Testing second-order perturbation theory for a quartic single well

(a) A particle on the line has H = −d²/dx² + V with V = x⁴/5 + 2x³/5 + 4x² − 4x (ħ²/2m = 1). E₀ is its lowest energy. Let C be the energy through second order in P = x⁴/5 + 2x³/5 − 4x. First order is too high and the second-order term is negative, which suggests E₀ ≥ C. Prove or refute this.
(b) As in (a), with V = x⁴/5 + 2x³/3 + 4x² − 4x and P = x⁴/5 + 2x³/3 − 4x.

Bounds are rounded outwards (lower ones down, upper ones up), and in the proof C is rounded towards E₀. Gaps and percentages come from the rounded numbers as printed.

(a) Without P the state is φ = e^(−x²), at energy 2. Averaging over the normalized φ², x is Gaussian with mean 0 and variance 1/4, so ⟨x⟩ = 0, ⟨x²⟩ = 1/4, ⟨x³⟩ = 0, ⟨x⁴⟩ = 3/16, ⟨x⁵⟩ = 0, ⟨x⁶⟩ = 15/64, ⟨x⁷⟩ = 0 and ⟨x⁸⟩ = 105/256. Then the first order is ⟨x⁴/5 + 2x³/5 − 4x⟩ = 3/80. The correction gφ solves −g″ + 4xg′ = −x⁴/5 − 2x³/5 + 4x + 3/80, and matching powers gives g = −x⁴/80 − x³/30 − 3x²/160 + 19x/20. The second order is
  ⟨g(P − 3/80)⟩ = ⟨−x⁸/400 − 7x⁷/600 − 41x⁶/2400 + 93x⁵/400 + 1973x⁴/3840 + 61x³/800 − 48631x²/12800 − 57x/1600⟩ = −21/20480 − 41/10240 + 1973/20480 − 48631/51200 = −10989/12800
so C = 2 + 3/80 − 10989/12800 = 15091/12800 < 1.1790.

For real W(x), integrating ‖ψ′ + Wψ‖² by parts gives H = A†A + U, with A = d/dx + W and U = V + W′ − W². As A†A ≥ 0, E₀ ≥ inf U, and a number lies under U if the difference can be written with no negative term. With W = kx² + bx + a, U = (1/5 − k²)x⁴ + (2/5 − 2bk)x³ + (−2ak − b² + 4)x² + (−2ab + 2k − 4)x + b − a², and inf U is largest near a = −0.899, b = 2.05 and k = 0.166. For W = x²/6 + 61x/30 − 9/10,
  W′ = x/3 + 61/30 and W² = x⁴/36 + 61x³/90 + 3451x²/900 − 183x/50 + 81/100
  U = 31x⁴/180 − 5x³/18 + 149x²/900 − x/150 + 367/300
  U − 61/50 = (31/180)x²(x − 25/31)² + (1/300)(x − 1)² + 467x²/9300 ≥ 0
so E₀ ≥ 61/50 = 1.22. That exceeds C, so the claim is true here.

Upper bound. The mean energy of any trial state is at least E₀. Take ψ = φ = e^(−9(x − 2/5)²/8), so that ψ′/φ = 9/10 − 9x/4. Averaging over the normalized φ², x is Gaussian with mean 2/5 and variance 2/9, so ⟨x⟩ = 2/5, ⟨x²⟩ = 86/225, ⟨x³⟩ = 124/375 and ⟨x⁴⟩ = 6532/16875. Then
  kinetic = ⟨81x²/16 − 81x/20 + 81/100⟩ = 387/200 − 81/50 + 81/100 = 9/8
  potential = ⟨x⁴/5 + 2x³/5 + 4x² − 4x⟩ = 6532/84375 + 248/1875 + 344/225 − 8/5 = 11692/84375
and E₀ ≤ 9/8 + 11692/84375 < 1.2636.

So 1.2200 ≤ E₀ ≤ 1.2636, a gap of 2.0% of the zero-point energy (2.21). Numerically (uncertified) E₀ ≈ 1.26047. On the same scale the lower bound misses it by 1.8%, and the upper by 0.14%. C ≈ 1.17898 lies below the numerical E₀ by 3.7% of that scale.

(b) Without P the state is φ = e^(−x²), at energy 2. Averaging over the normalized φ², x is Gaussian with mean 0 and variance 1/4, so ⟨x⟩ = 0, ⟨x²⟩ = 1/4, ⟨x³⟩ = 0, ⟨x⁴⟩ = 3/16, ⟨x⁵⟩ = 0, ⟨x⁶⟩ = 15/64, ⟨x⁷⟩ = 0 and ⟨x⁸⟩ = 105/256. Then the first order is ⟨x⁴/5 + 2x³/3 − 4x⟩ = 3/80. The correction gφ solves −g″ + 4xg′ = −x⁴/5 − 2x³/3 + 4x + 3/80, and matching powers gives g = −x⁴/80 − x³/18 − 3x²/160 + 11x/12. The second order is
  ⟨g(P − 3/80)⟩ = ⟨−x⁸/400 − 7x⁷/360 − 881x⁶/21600 + 53x⁵/240 + 16009x⁴/19200 + 37x³/480 − 140773x²/38400 − 11x/320⟩ = −21/20480 − 881/92160 + 16009/102400 − 140773/153600 = −88789/115200
so C = 2 + 3/80 − 88789/115200 < 1.2668.

With W = kx² + bx + a, U = (1/5 − k²)x⁴ + (2/3 − 2bk)x³ + (−2ak − b² + 4)x² + (−2ab + 2k − 4)x + b − a², and inf U is largest near a = −0.864, b = 2.08 and k = 0.216. For W = x²/5 + 31x/15 − 13/15,
  W′ = 2x/5 + 31/15 and W² = x⁴/25 + 62x³/75 + 883x²/225 − 806x/225 + 169/225
  U = 4x⁴/25 − 4x³/25 + 17x²/225 − 4x/225 + 296/225
  U − 21/16 = (x − 1/4)²[(4/25)(x − 1/4)² + 7/450] + 7/4800 ≥ 0
so E₀ ≥ 21/16 = 1.3125. That exceeds C, so the claim is true here.

Upper bound. Take ψ = φ = e^(−9(x − 3/8)²/8), so that ψ′/φ = 27/32 − 9x/4. Averaging over the normalized φ², x is Gaussian with mean 3/8 and variance 2/9, so ⟨x⟩ = 3/8, ⟨x²⟩ = 209/576, ⟨x³⟩ = 155/512 and ⟨x⁴⟩ = 39307/110592. Then
  kinetic = ⟨81x²/16 − 243x/64 + 729/1024⟩ = 1881/1024 − 729/512 + 729/1024 = 9/8
  potential = ⟨x⁴/5 + 2x³/3 + 4x² − 4x⟩ = 39307/552960 + 155/768 + 209/144 − 3/2 = 124027/552960
and E₀ ≤ 9/8 + 124027/552960 < 1.3493.

So 1.3125 ≤ E₀ ≤ 1.3493, a gap of 1.6% of the zero-point energy (2.27). Numerically (uncertified) E₀ ≈ 1.34474. On the same scale the lower bound misses it by 1.4%, and the upper by 0.20%. C ≈ 1.26676 lies below the numerical E₀ by 3.4% of that scale.